The magnetization curve of the spin-3/2 Heisenberg comb

Each cell n ∈ ℤ has spins aₙ and bₙ of length 3/2 (ħ = 1), and

H = H₀ − h Sᶻ_total, with H₀ = Σₙ [aₙ·aₙ₊₁ + 2 aₙ·bₙ].

Bound M, the ground state's Sᶻ per cell, for h ≥ 0.

Bounds on energies, M and h are rounded outwards (lower ones down, upper ones up). Widths come from the printed bounds.

Let e(h) be the ground-state energy per cell. At h = 6, the translates of

K = a₁·a₂ + 2 a₁·b₁ − 5 aᶻ₁ − aᶻ₂ − 6 bᶻ₁

add up to H. The lowest sectors of K begin at −13.570 for total Sᶻ = ½ (12 states), −14.624 for 3/2 (10), −14.6715 for 5/2 (6) and −13.625 for 7/2 (3). So e(6) ≥ −14.672.

Below, L ≤ e comes in the same way from clusters of up to five spins, with the best added operator that cancels between translates. These are separate certificates, which are not printed, and L(6) = −14.237 improves on the bound from K. A matrix-product state with ⟨H₀⟩ ≤ ε and magnetization m (both rounded safely) gives e ≤ U = ε − hm, rounded up. Reversing all spins shows that M ≥ 0 for h > 0. A ground state at h is a trial state at h′, so (h′ − h)M ≤ U(h) − L(h′), and the best h′ on each side gives the last column. A cluster certificate proves M = 3 for h > 10.243.

h | ε | m | U | L | proved M
0 | −8.5795 | 0 | −8.5795 | −8.785 | within ±0.28
1 | −8.405 | 0.2844 | −8.6894 | −8.859 | 0 to 0.63
2 | −7.8774 | 0.6389 | −9.1552 | −9.313 | 0.29 to 0.96
3 | −7.0975 | 0.9519 | −9.9532 | −10.111 | 0.64 to 1.27
4 | −6.0952 | 1.2388 | −11.0504 | −11.215 | 0.93 to 1.55
5 | −4.8712 | 1.511 | −12.4262 | −12.593 | 1.21 to 1.82
6 | −3.4158 | 1.7757 | −14.07 | −14.237 | 1.47 to 2.08
7 | −1.7165 | 2.0371 | −15.9762 | −16.143 | 1.73 to 2.34
8 | 0.2425 | 2.2983 | −18.1439 | −18.308 | 2.00 to 2.55
9 | 2.4913 | 2.5628 | −20.5739 | −20.687 | 2.26 to 2.77
10 | 5.1882 | 2.8462 | −23.2738 | −23.336 | 2.58 to 2.98
11 | 6.75 | 3 | −26.25 | −26.25 | 3

The trial magnetization rises at every step of this grid until it saturates.

At h = 5, the rows 4 and 6 give (−11.215 + 12.4262)/1 ≤ M ≤ (−12.4262 + 14.237)/1. That interval depends on the cluster (a run of sites in the order a₁, b₁, a₂, …) as follows. The row a₁b₁a₂ beats the −14.672 of K on the same cluster, because K has only simple weights and no other added operator.

best of up to three clusters of each length, by the sum of both L | L(4) | L(6) | M(5) | width, as a part of saturation | time
a₁b₁a₂ | −11.772 | −14.644 | 0.65 to 2.22 | 52% | 0.1 s
a₁…b₂ | −11.556 | −14.512 | 0.87 to 2.09 | 41% | 0.3 s
first table (up to 5 spins) | −11.215 | −14.237 | 1.21 to 1.82 | 20% | 4 s

The rounded table can't prove an exactly flat plateau, but it limits how wide one can be. A state of magnetization M has ⟨H₀⟩ ≥ L + hM for every row of the first table. To be a ground state it must lie at or below every trial energy, which is possible only between the fields listed here for chosen values of M.

M | ⟨H₀⟩ ≥ | lowest h | highest h
0 | −8.785 | 0 | (−8.405 + 8.785)/0.2844 ≤ 1.34
1 | −7.111 | (−7.111 + 7.8774)/(1 − 0.6389) ≥ 2.12 | (−6.0952 + 7.111)/(1.2388 − 1) ≤ 4.26
2 | −2.143 | (−2.143 + 3.4158)/(2 − 1.7757) ≥ 5.67 | (0.2425 + 2.143)/(2.2983 − 2) ≤ 8.00